Free energy of the spin-½ Heisenberg antiferromagnet on the bilayer Lieb lattice with two types of bond at T = 5

The infinite bilayer Lieb lattice has sites A to F in each cell (x,y). With a bare letter meaning cell 0, the bonds of type 1 are the translates of A–B, A–C, A–C(−1,0), A–E, A–E(0,−1), B–D, B–D(−1,0), B–F and B–F(0,−1); those of type 2 are the translates of C–D and E–F. Each site has Pauli matrices σ = (X, Y, Z), and H is the sum of σᵢ·σⱼ over bonds of type 1 and (1/4) σᵢ·σⱼ over bonds of type 2. Bound f = −T ln tr e^(−H/T) per site.

Bounds are rounded outwards (lower ones down, upper ones up). Gaps and their scale Δ come from the printed numbers, and Δ is rounded up.

Cover the lattice with copies of a tile of N sites. The product of their Gibbs states gives Nf ≤ −T ln tr e^(−H_tile/T) + ⟨cut bonds⟩ (Gibbs–Bogoliubov). For a lower bound, put bonds related by H's symmetries in one class, and divide each coupling in the tile by the share of its class that the tiles keep. H is then the mean of that tiling's symmetric images, and as f is concave in H, Nf is at least the scaled tile's free energy.

The tile 1 = A, 2 = B, 3 = C, 4 = D, 5 = E, 6 = F has these levels.
total spin 0: the characteristic polynomial has the factor 8E³ + 84E² + 30E − 453, and the levels are −9.473, −7/2, −3.012, −5/2, 1.985
total spin 1: the characteristic polynomial has the factor 16E⁴ + 112E³ − 272E² − 732E + 739, and the levels are −8.303, (−4 − √41)/2, (−4 − √33)/2, −2.345, −3/2, 0.847, (−4 + √33)/2, (−4 + √41)/2, 2.801
total spin 2: −√57/2, −1/2, 5/2, 7/2, √57/2
total spin 3: 11/2
With them unrounded, the trace is e^(1.89) + 3e^(1.66) + 3e^(1.04) + 3e^(0.97) + 5e^(0.75) + … ≈ 89.37, and the cut bonds average zero, so f ≤ −3.7439. Scaling 1–3, 2–4, 1–5, 2–6 by 2 makes the trace e^(3.44) + 3e^(3.19) + 6e^(1.74) + e^(3/2) + e^(13/10) + … ≈ 198.35, so f ≥ −4.4084.

These are the bounds from the tiles found to keep the most squared coupling, with times that leave out that search.
N | bonds kept | f ≥ | f ≤ | time
6 | 7 of 11 | −4.4084 | −3.7439 | 0.02 s
12 | 16 of 22 | −4.2097 | −3.7941 | 2 s

Now order the sites by y, then x, then letter. Give each a shield, a few earlier sites, and let h be its bonds to earlier sites. By strong subadditivity, f is at least the mean over sites of ⟨h⟩ − T[S(site and shield) − S(shield)]. Each term alone is at least −T ln λmax(R), where R is e^(−h/T) traced over the site.
A has the earlier neighbours C(−1,0), E(0,−1), and R has eigenvalues 2.000, 2.377 (×3). Its shield then grows by D(−1,0), F(0,−1), E(1,−1), F(1,−1).
B has the earlier neighbours A, D(−1,0), F(0,−1), and R has eigenvalues 2.139 (×4), 2.725 (×4). Its shield then grows by F(1,−1), E(1,−1), F(−1,0).
C has the earlier neighbour A, and R = 2.139. Its shield then grows by E(1,−1), B, F(1,−1), E(2,−1), F(2,−1).
D has the earlier neighbours C, B, and R has eigenvalues 2.081, 2.169 (×3). Its shield then grows by F(1,−1), E(1,−1), F(2,−1), E(2,−1).
E has the earlier neighbour A, and R = 2.139. Its shield then grows by B, E(−1,0), F(−1,0), E(−2,0), C.
F has the earlier neighbours E, B, and R has eigenvalues 2.081, 2.169 (×3). Its shield then grows by F(−1,0), E(−1,0), F(−2,0), D.
So −(5/6) ln(2.377 × 2.725 × 2.139 × 2.169 × 2.139 × 2.169) gives f ≥ −4.12. The Markov entropy decomposition instead minimizes that mean over density matrices that agree wherever their images under H's symmetries overlap, with shields grown to k sites. Its gap to the best tiling's f ≤ −3.7941 is given relative to Δ = 0.501, the most that the best lower bound lets f lie below −T ln 2.
k | unknown averages | f ≥ | gap/Δ | time
1 | 8 | −4.0846 | 58% | 0.3 s
2 | 9 | −3.9953 | 40% | 0.2 s
3 | 33 | −3.9796 | 37% | 0.5 s
4 | 94 | −3.9707 | 35% | 1 s
5 | 432 | −3.9699 | 35% | 6 s
6 | 1533 | −3.9663 | 34% | 28 s

These are some uncertified averages in the density matrices that attain those bounds, with a dash where none of them holds the sites.
average | k = 1 | k = 2 | k = 6
⟨XX⟩ on A, B | −0.297 | −0.259 | −0.214
⟨XX⟩ on A, C | −0.269 | −0.244 | −0.225
⟨XX⟩ on C, D | −0.154 | −0.077 | −0.065
⟨ZZ⟩ on C(−1,0), E(0,−1) | 0.333 | 0.125 | 0.041
⟨ZZ⟩ on A, D(−1,0) | 0.305 | 0.122 | 0.048
⟨ZZ⟩ on A, E(1,−1) | – | −0.375 | −0.009

With translations as the only lattice symmetry, k = 4 gives −3.9732. For comparison, the high-temperature series −T ln 2 − (73/32)T⁻¹ − (289/192)T⁻² + (12161/3072)T⁻³ is no bound. It is set beside the bounds on f here.
T | k = 4 ≥ | tiles ≤ | series
20 | −13.981 | −13.941 | −13.980
10 | −7.174 | −7.092 | −7.171
5 | −3.971 | −3.794 | −3.951
5/2 | −2.763 | −2.359 | −2.633
5/4 | −2.590 | −1.864 | −1.628